The transverse-field Ising model on a closed ladder of 5 rungs with crossed diagonals, at Γ = 1.5

With Pauli matrices on 10 sites, H = C − Γ Σ Xᵢ and C = Σ J ZᵢZⱼ over 25 bonds:
J = −1 on the path 1–2–…–10, 1–5, 1–6, 1–7, 1–10, 2–6, 2–7, 2–8, 3–7, 3–8, 3–9, 4–8, 4–9, 4–10, 5–9, 5–10, 6–10
Bound the lowest energy E₀.

Bounds are rounded outwards (lower ones down, upper ones up), and the values g(b) are rounded down before they are summed. Errors come from the printed bounds.

C is least, −25, in 2 configurations, such as all up. So −25 − 10×1.5 = −40 ≤ E₀ ≤ −25. Give each site half of its bonds' energy, of size at most ½Σ|J|. Xᵢ anticommutes with that, so E₀ ≥ −10×√(1.5² + 2.5²) ≥ −29.155.

No off-diagonal element is positive, so E₀ ≥ min Hψ/ψ over configurations, for any ψ > 0 (Barta). Take ψ = r^(C/2) with r = 0.704. If flipping site i raises C by 2bᵢ, then Hψ/ψ = Σ g(bᵢ) with g(b) = −b/2 − 1.5×0.704ᵇ, which is at least −2.76 at b = 5, −2.024 at 3, −1.556 at 1, −1.631 at −1, −2.8 at −3, −6.175 at −5. The worst configuration at each value of C:
C | configurations | down spins of the worst | Hψ/ψ
−25 | 2 | {} | 10g(5) ≥ −27.6
−15 | 20 | {1} | 4g(5) + 5g(3) + g(−5) ≥ −27.335
−9 | 60 | {1,6} | 4g(5) + 4g(1) + 2g(−3) ≥ −22.864
−7 | 60 | {1,2,6} | 2g(5) + 2g(3) + 2g(1) + 4g(−1) ≥ −19.204
−5 | 80 | {1,3} | 6g(3) + 2g(1) + 2g(−5) ≥ −27.606
−3 | 80 | {1,2,3} | 4g(3) + 2g(1) + 2g(−1) + 2g(−3) ≥ −20.07
−1 | 80 | {1,2,3,6} | 2g(3) + 4g(1) + 2g(−1) + 2g(−3) ≥ −19.134
1 | 220 | {1,3,6} | 3g(3) + 2g(1) + 2g(−1) + 2g(−3) + g(−5) ≥ −24.221
3 | 240 | {1,2,4,6} | g(3) + 2g(1) + 6g(−1) + g(−5) ≥ −21.097
5 | 112 | {1,2,3,4,6} | 2g(1) + 6g(−1) + 2g(−3) ≥ −18.498
7 | 50 | {1,3,6,8} | 4g(1) + 6g(−3) ≥ −23.024
9 | 20 | {1,3,4,6,8} | 6g(−1) + 4g(−3) ≥ −20.986
So Barta's bound is E₀ ≥ −27.606.

The eigenvector certifies −27.26428 ≤ E₀ ≤ −27.26427. It has mean X ≈ 0.30, and weight ≈ 0.79 on the 2 minima of C. Optimized Barta and Rayleigh bounds, with sizes counted after symmetry, and errors from that upper end relative to the 2.26427 that it gains below −25:
  log ψ ∝ C (1 parameter): −27.595 (15%) and −26.976 (13%)
  a weight per bond (2 parameters): −27.584 (14%) and −27.001 (12%)
  + ZᵢZⱼ at distance 2 (3 parameters): −27.459 (8.6%) and −27.168 (4.3%)
  + any function of each bᵢ (6 parameters): −27.281 (0.74%) and −27.2590 (0.23%)
Minimizing ⟨H⟩ subject only to ⟨O†O⟩ ≥ 0 needs no enumeration. It gives −27.560 (13%; 10 moments) with O spanned by 1 and single Paulis, −27.560 (13%; 21 moments) with bond ZZ too and −27.279 (0.65%; 102 moments, 0.8 s) with all bond strings.

The two simple lower bounds at other fields, each retuned:
Γ | anticommutation ≥ | r | Barta ≥ | E₀ ≤
0.25 | −25.13 | 0.48 | −25.07 | −25.06
1 | −26.93 | 0.643 | −26.10 | −26.00
3 | −39.06 | 0.8192 | −36.08 | −34.50
10 | −103.08 | 0.9476 | −101.42 | −100.71